The curvature of the energy in N for the Bose–Hubbard model on a square

The bonds ⟨ij⟩ are 1–2, 1–4, 2–3, 3–4. N bosons have H = −Σ t(bᵢ†bⱼ + bⱼ†bᵢ) + Σ U nᵢ(nᵢ − 1)/2. With E(N) the lowest eigenvalue, is G = E(N + 1) + E(N − 1) − 2E(N) positive?
  (a) N = 3; t = 1; U = 1
  (b) N = 3; t = 2; U = 1

Bounds are rounded outwards (lower ones down, upper ones up). Percentages come from the rounded numbers as printed.

(a) Take N = 2. Use the symmetric wavefunction ψ of the N positions, labelled by the sites' occupations. A hop from a site with n bosons then carries a factor n. No off-diagonal element is positive, so by Perron–Frobenius some ground state is nonnegative and has every symmetry. Up to the site permutations (1 2 3 4) and (1 3), the amplitudes (with their weights) are ψ₁ on 2000 (4), ψ₂ on 1100 (8), ψ₃ on 1010 (4). The weight w counts the configurations that share an amplitude, times N!/Π nᵢ!. H is symmetric for the squared norm Σ wψ², and ⟨H⟩ = Σ wψ(Hψ)/Σ wψ². On the amplitudes, H acts as
  (Hψ)₁ = ψ₁ − 4ψ₂
  (Hψ)₂ = −2ψ₁ − 2ψ₃
  (Hψ)₃ = −4ψ₂
For any positive ψ, the lowest level is a weighted average of the entry-by-entry ratios Hψ/ψ, as the overlap of ψ with that nonnegative ground state shows. So the least ratio is a lower bound (Barta), while ⟨H⟩ is an upper bound. ψ = (31, 37, 39) gives Hψ = (−117, −140, −148), with ratios of about −3.77, −3.78, −3.79. The least gives E(2) ≥ −148/39 ≥ −3.7949, and ⟨H⟩ = (−14508 − 41440 − 23088)/(3844 + 10952 + 6084) ≤ −3.7852.

Take N = 3. The amplitudes (with their weights) are ψ₁ on 3000 (4), ψ₂ on 2100 (24), ψ₃ on 2010 (12), ψ₄ on 1110 (24). Now
  (Hψ)₁ = 3ψ₁ − 6ψ₂
  (Hψ)₂ = −ψ₁ − ψ₂ − ψ₃ − 2ψ₄
  (Hψ)₃ = −2ψ₂ + ψ₃ − 4ψ₄
  (Hψ)₄ = −2ψ₂ − 2ψ₃ − 2ψ₄
ψ = (15, 20, 22, 25) gives Hψ = (−75, −107, −118, −134), with ratios of about −5, −5.35, −5.36, −5.36. The least gives E(3) ≥ −59/11 ≥ −5.3637, and ⟨H⟩ = (−4500 − 51360 − 31152 − 80400)/(900 + 9600 + 5808 + 15000) ≤ −5.3472.

Take N = 4. The amplitudes (with their weights) are ψ₁ on 4000 (4), ψ₂ on 3100 (32), ψ₃ on 3010 (16), ψ₄ on 2200 (24), ψ₅ on 2110 (96), ψ₆ on 2101 (48), ψ₇ on 2020 (12), ψ₈ on 1111 (24). Now
  (Hψ)₁ = 6ψ₁ − 8ψ₂
  (Hψ)₂ = −ψ₁ + 3ψ₂ − ψ₃ − 3ψ₄ − 3ψ₆
  (Hψ)₃ = −2ψ₂ + 3ψ₃ − 6ψ₅
  (Hψ)₄ = −4ψ₂ + 2ψ₄ − 4ψ₅
  (Hψ)₅ = −ψ₃ − ψ₄ + ψ₅ − 3ψ₆ − ψ₇ − 2ψ₈
  (Hψ)₆ = −2ψ₂ − 6ψ₅ + ψ₆
  (Hψ)₇ = −8ψ₅ + 2ψ₇
  (Hψ)₈ = −8ψ₅
ψ = (9, 14, 16, 16, 21, 20, 20, 25) gives Hψ = (−58, −91, −106, −108, −141, −134, −128, −168), with ratios of about −6.44, −6.5, −6.625, −6.75, −6.71, −6.7, −6.4, −6.72. The least gives E(4) ≥ −27/4 = −6.75, and ⟨H⟩ = (−2088 − 40768 − 27136 − 41472 − 284256 − 128640 − 30720 − 100800)/(324 + 6272 + 4096 + 6144 + 42336 + 19200 + 4800 + 15000) ≤ −6.6809.

Hence G ≥ −6.75 − 3.7949 − 2·(−5.3472) = 0.1495 and G ≤ −6.6809 − 3.7852 − 2·(−5.3637) = 0.2613, a range of 49% of the uncertified numerical value 0.228. So G > 0, and at any chemical potential μ strictly between −1.5523 and −1.4028, E − μN is lower at N = 3 than at 2 or 4.

(b) Take N = 2. Up to the site permutations (1 2 3 4) and (1 3), the amplitudes (with their weights) are ψ₁ on 2000 (4), ψ₂ on 1100 (8), ψ₃ on 1010 (4). Now
  (Hψ)₁ = ψ₁ − 8ψ₂
  (Hψ)₂ = −4ψ₁ − 4ψ₃
  (Hψ)₃ = −8ψ₂
ψ = (31, 34, 35) gives Hψ = (−241, −264, −272), with ratios of about −7.77, −7.76, −7.77. The least gives E(2) ≥ −241/31 ≥ −7.7742, and ⟨H⟩ = (−29884 − 71808 − 38080)/(3844 + 9248 + 4900) ≤ −7.7685.

Take N = 3. The amplitudes (with their weights) are ψ₁ on 3000 (4), ψ₂ on 2100 (24), ψ₃ on 2010 (12), ψ₄ on 1110 (24). Now
  (Hψ)₁ = 3ψ₁ − 12ψ₂
  (Hψ)₂ = −2ψ₁ − 3ψ₂ − 2ψ₃ − 4ψ₄
  (Hψ)₃ = −4ψ₂ + ψ₃ − 8ψ₄
  (Hψ)₄ = −4ψ₂ − 4ψ₃ − 4ψ₄
ψ = (26, 31, 33, 35) gives Hψ = (−294, −351, −371, −396), with ratios of about −11.31, −11.32, −11.24, −11.31. The least gives E(3) ≥ −351/31 ≥ −11.3226, and ⟨H⟩ = (−30576 − 261144 − 146916 − 332640)/(2704 + 23064 + 13068 + 29400) ≤ −11.3030.

Take N = 4. The amplitudes (with their weights) are ψ₁ on 4000 (4), ψ₂ on 3100 (32), ψ₃ on 3010 (16), ψ₄ on 2200 (24), ψ₅ on 2110 (96), ψ₆ on 2101 (48), ψ₇ on 2020 (12), ψ₈ on 1111 (24). Now
  (Hψ)₁ = 6ψ₁ − 16ψ₂
  (Hψ)₂ = −2ψ₁ + 3ψ₂ − 2ψ₃ − 6ψ₄ − 6ψ₆
  (Hψ)₃ = −4ψ₂ + 3ψ₃ − 12ψ₅
  (Hψ)₄ = −8ψ₂ + 2ψ₄ − 8ψ₅
  (Hψ)₅ = −2ψ₃ − 2ψ₄ + ψ₅ − 6ψ₆ − 2ψ₇ − 4ψ₈
  (Hψ)₆ = −4ψ₂ − 12ψ₅ + ψ₆
  (Hψ)₇ = −16ψ₅ + 2ψ₇
  (Hψ)₈ = −16ψ₅
ψ = (17, 22, 24, 24, 28, 27, 27, 31) gives Hψ = (−250, −322, −352, −352, −408, −397, −394, −448), with ratios of about −14.71, −14.64, −14.67, −14.67, −14.57, −14.70, −14.59, −14.45. The least gives E(4) ≥ −250/17 ≥ −14.7059, and ⟨H⟩ = (−17000 − 226688 − 135168 − 202752 − 1096704 − 514512 − 127656 − 333312)/(1156 + 15488 + 9216 + 13824 + 75264 + 34992 + 8748 + 23064) ≤ −14.6011.

Hence G ≥ −14.7059 − 7.7742 − 2·(−11.303) = 0.1259 and G ≤ −14.6011 − 7.7685 − 2·(−11.3226) = 0.2756, a range of 63% of the numerical value 0.236. So G > 0, and at any chemical potential μ strictly between −3.5288 and −3.4029, E − μN is lower at N = 3 than at 2 or 4.